Casimir bounds for a Heisenberg magnet on a graph of twelve sites and twelve bonds

Site i has spin sᵢ and spin vector Sᵢ (ħ = 1). Enclose the lowest eigenvalue E₀ of
  (a) H = 2S₁·S₂ + S₁·S₃ + 2S₂·S₄ + S₃·S₅ + S₄·S₆ + S₅·S₆ + S₅·S₇ + 2S₆·S₈ + S₈·S₉ + 2S₉·S₁₀ + 2S₁₀·S₁₁ + 2S₁₁·S₁₂, with all spins 1/2
  (b) H = S₁·S₂ + S₁·S₃ + 5S₂·S₄ + 2S₃·S₅ + S₄·S₆ + 5S₅·S₆ + S₅·S₇ + S₆·S₈ + S₈·S₉ + 2S₉·S₁₀ + S₁₀·S₁₁ + 5S₁₁·S₁₂, with all spins 1/2
  (c) H = 3S₁·S₂ + 3S₁·S₃ + 3S₂·S₄ + 4S₃·S₅ + 4S₄·S₆ + 3S₅·S₆ + 4S₅·S₇ + 2S₆·S₈ + 3S₈·S₉ + 2S₉·S₁₀ + 3S₁₀·S₁₁ + 2S₁₁·S₁₂, with all spins 1/2
  (d) H = S₁·S₂ + S₁·S₃ + S₂·S₄ + S₃·S₅ + S₄·S₆ + S₅·S₆ + S₅·S₇ + S₆·S₈ + S₈·S₉ + S₉·S₁₀ + S₁₀·S₁₁ + S₁₁·S₁₂, with all spins 1

(a) Giving each term its own lowest eigenvalue, E₀ ≥ −27/2. Larger blocks can do better, and the addition of angular momenta solves some of them.

If the spins of two groups of sites add up to p ≥ q, the scalar product of their spin vectors is at least −q(p + 1). Allowing stars (a site with some of its neighbours), write H as the sum of the left sides in
  2S₆·S₈ ≥ −2·(1/2)·(3/2) = −3/2
  S₁₁·S₁₂ ≥ −(1/2)·(3/2) = −3/4
  S₁·(S₂ + S₃) ≥ −(1/2)·2 = −1
  S₂·(S₁ + S₄) ≥ −1
  S₄·(S₂ + S₆) ≥ −1
  S₅·(S₃ + S₆ + S₇) ≥ −(1/2)·(5/2) = −5/4
  S₉·(S₈ + S₁₀) ≥ −1
  S₁₀·(S₉ + S₁₁) ≥ −1
  S₁₁·(S₁₀ + S₁₂) ≥ −1
The shared terms add up: 1 + 1 = 2 for S₁₁·S₁₂, S₁·S₂, S₂·S₄, S₉·S₁₀, S₁₀·S₁₁. So E₀ ≥ −19/2 = −9.5.

For an upper bound, take the state with
  S₁ + S₄ (spin 1) and S₂ + S₃ (spin 1) coupled to spin 0, with scalar product −2
  the singlets S₁₁·S₁₂ = S₅·S₇ = S₆·S₈ = S₉·S₁₀ = −3/4
In a group of sites at its largest spin p, Sᵢ acts as sᵢ/p times the group's spin, and an inner bond gives sᵢsⱼ. A bond between separate factors of the state gives ⟨Sᵢᶻ⟩⟨Sⱼᶻ⟩. This gives ⟨H⟩ = 2·(−1/2) − 1/2 + 2·(−1/2) − 3/4 + 2·(−3/4) + 2·(−3/4) + 2·(−3/4) = −31/4 = −7.75.

Hence −9.5 ≤ E₀ ≤ −7.75, a gap of 23% of the trial energy's depth below the spectrum's mean (at 0). Numerically (uncertified) E₀ ≈ −8.4160, so the lower bound has 62% of the slack.

(b) Term by term, E₀ ≥ −39/2.

Allowing stars, write H as the sum of the left sides in
  4S₂·S₄ ≥ −4·(1/2)·(3/2) = −3
  3S₅·S₆ ≥ −3·(1/2)·(3/2) = −9/4
  S₉·S₁₀ ≥ −3/4
  4S₁₁·S₁₂ ≥ −3
  S₂·(S₁ + S₄) ≥ −1
  S₃·(S₁ + S₅) ≥ −1
  S₅·(S₃ + S₆ + S₇) ≥ −5/4
  S₆·(S₄ + S₅ + S₈) ≥ −5/4
  S₉·(S₈ + S₁₀) ≥ −1
  S₁₁·(S₁₀ + S₁₂) ≥ −1
Here 4 + 1 = 5 for S₂·S₄, S₁₁·S₁₂; 3 + 1 + 1 = 5 for S₅·S₆; 1 + 1 = 2 for S₉·S₁₀, S₃·S₅. So E₀ ≥ −31/2 = −15.5.

For an upper bound, take the state with
  the singlets S₁·S₃ = S₁₁·S₁₂ = S₂·S₄ = S₅·S₆ = S₉·S₁₀ = −3/4
  S₇ᶻ = S₈ᶻ = 1/2
This gives ⟨H⟩ = −3/4 + 5·(−3/4) + 5·(−3/4) + 2·(−3/4) + 5·(−3/4) = −27/2 = −13.5.

Hence −15.5 ≤ E₀ ≤ −13.5, a gap of 15% of the trial energy's depth below the spectrum's mean (at 0). Numerically E₀ ≈ −14.0595, so the lower bound has 72% of the slack.

(c) Term by term, E₀ ≥ −27.

Allowing stars, write H as the sum of the left sides in
  S₈·S₉ ≥ −3/4
  3S₁·(S₂ + S₃) ≥ −3·(1/2)·2 = −3
  3S₄·(S₂ + S₆) ≥ −3
  S₅·(S₃ + S₇) ≥ −1
  3S₅·(S₃ + S₆ + S₇) ≥ −3·(1/2)·(5/2) = −15/4
  S₆·(S₄ + S₈) ≥ −1
  S₈·(S₆ + S₉) ≥ −1
  S₉·(S₈ + S₁₀) ≥ −1
  S₁₀·(S₉ + S₁₁) ≥ −1
  2S₁₁·(S₁₀ + S₁₂) ≥ −2·(1/2)·2 = −2
Here 1 + 1 + 1 = 3 for S₈·S₉; 3 + 1 = 4 for S₄·S₆; 1 + 3 = 4 for S₃·S₅, S₅·S₇; 1 + 1 = 2 for S₆·S₈, S₉·S₁₀; 1 + 2 = 3 for S₁₀·S₁₁. So E₀ ≥ −35/2 = −17.5.

For an upper bound, take the state with
  S₁₀ + S₁₂ (spin 1) and S₁₁ coupled to spin 1/2 up, with scalar product −1 and ⟨S₁₀ᶻ⟩ = ⟨S₁₂ᶻ⟩ = 1/3, ⟨S₁₁ᶻ⟩ = −1/6
  S₃ + S₇ (spin 1) and S₅ coupled to spin 1/2 up, with scalar product −1 and ⟨S₃ᶻ⟩ = ⟨S₇ᶻ⟩ = 1/3, ⟨S₅ᶻ⟩ = −1/6
  the singlets S₁·S₂ = S₄·S₆ = S₈·S₉ = −3/4
The moments follow from a rule: if spins p and q are coupled to total spin S with Sᶻ = S, the first has the mean z component [S(S+1) + p(p+1) − q(q+1)]/(2S + 2). This gives ⟨H⟩ = 3·(−3/4) + 4·(−1/2) + 4·(−3/4) + 4·(−1/2) + 3·(−3/4) + 3·(−1/2) + 2·(−1/2) = −14.

Hence −17.5 ≤ E₀ ≤ −14, a gap of 25% of the trial energy's depth below the spectrum's mean (at 0). Numerically E₀ ≈ −15.8568, so the upper bound has 53% of the slack.

(d) Term by term, E₀ ≥ −24.

Allowing stars, write H as the sum of the left sides in
  S₁·S₃ ≥ −1·2 = −2
  S₂·(S₁ + S₄) ≥ −1·3 = −3
  S₅·(S₃ + S₆ + S₇) ≥ −1·4 = −4
  S₆·(S₄ + S₈) ≥ −3
  S₉·(S₈ + S₁₀) ≥ −3
  S₁₁·(S₁₀ + S₁₂) ≥ −3
So E₀ ≥ −18.

For an upper bound, take the state with
  S₁ + S₄ (spin 2) and S₂ coupled to spin 1 up, with scalar product −3 and ⟨S₁ᶻ⟩ = ⟨S₄ᶻ⟩ = 3/4, ⟨S₂ᶻ⟩ = −1/2
  S₅ and S₃ + S₆ + S₇ (spin 3) coupled to spin 2 down, with scalar product −4 and ⟨S₃ᶻ⟩ = ⟨S₆ᶻ⟩ = ⟨S₇ᶻ⟩ = −8/9, ⟨S₅ᶻ⟩ = 2/3
  S₉ and S₈ + S₁₀ (spin 2) coupled to spin 1 up, with scalar product −3 and ⟨S₈ᶻ⟩ = ⟨S₁₀ᶻ⟩ = 3/4, ⟨S₉ᶻ⟩ = −1/2
  the singlet S₁₁·S₁₂ = −2
This gives ⟨H⟩ = −3/2 + (3/4)·(−8/9) − 3/2 − 4/3 + (3/4)·(−8/9) − 4/3 − 4/3 + (−8/9)·(3/4) − 3/2 − 3/2 − 2 = −14.

Hence −18 ≤ E₀ ≤ −14, a gap of 29% of the trial energy's depth below the spectrum's mean (at 0).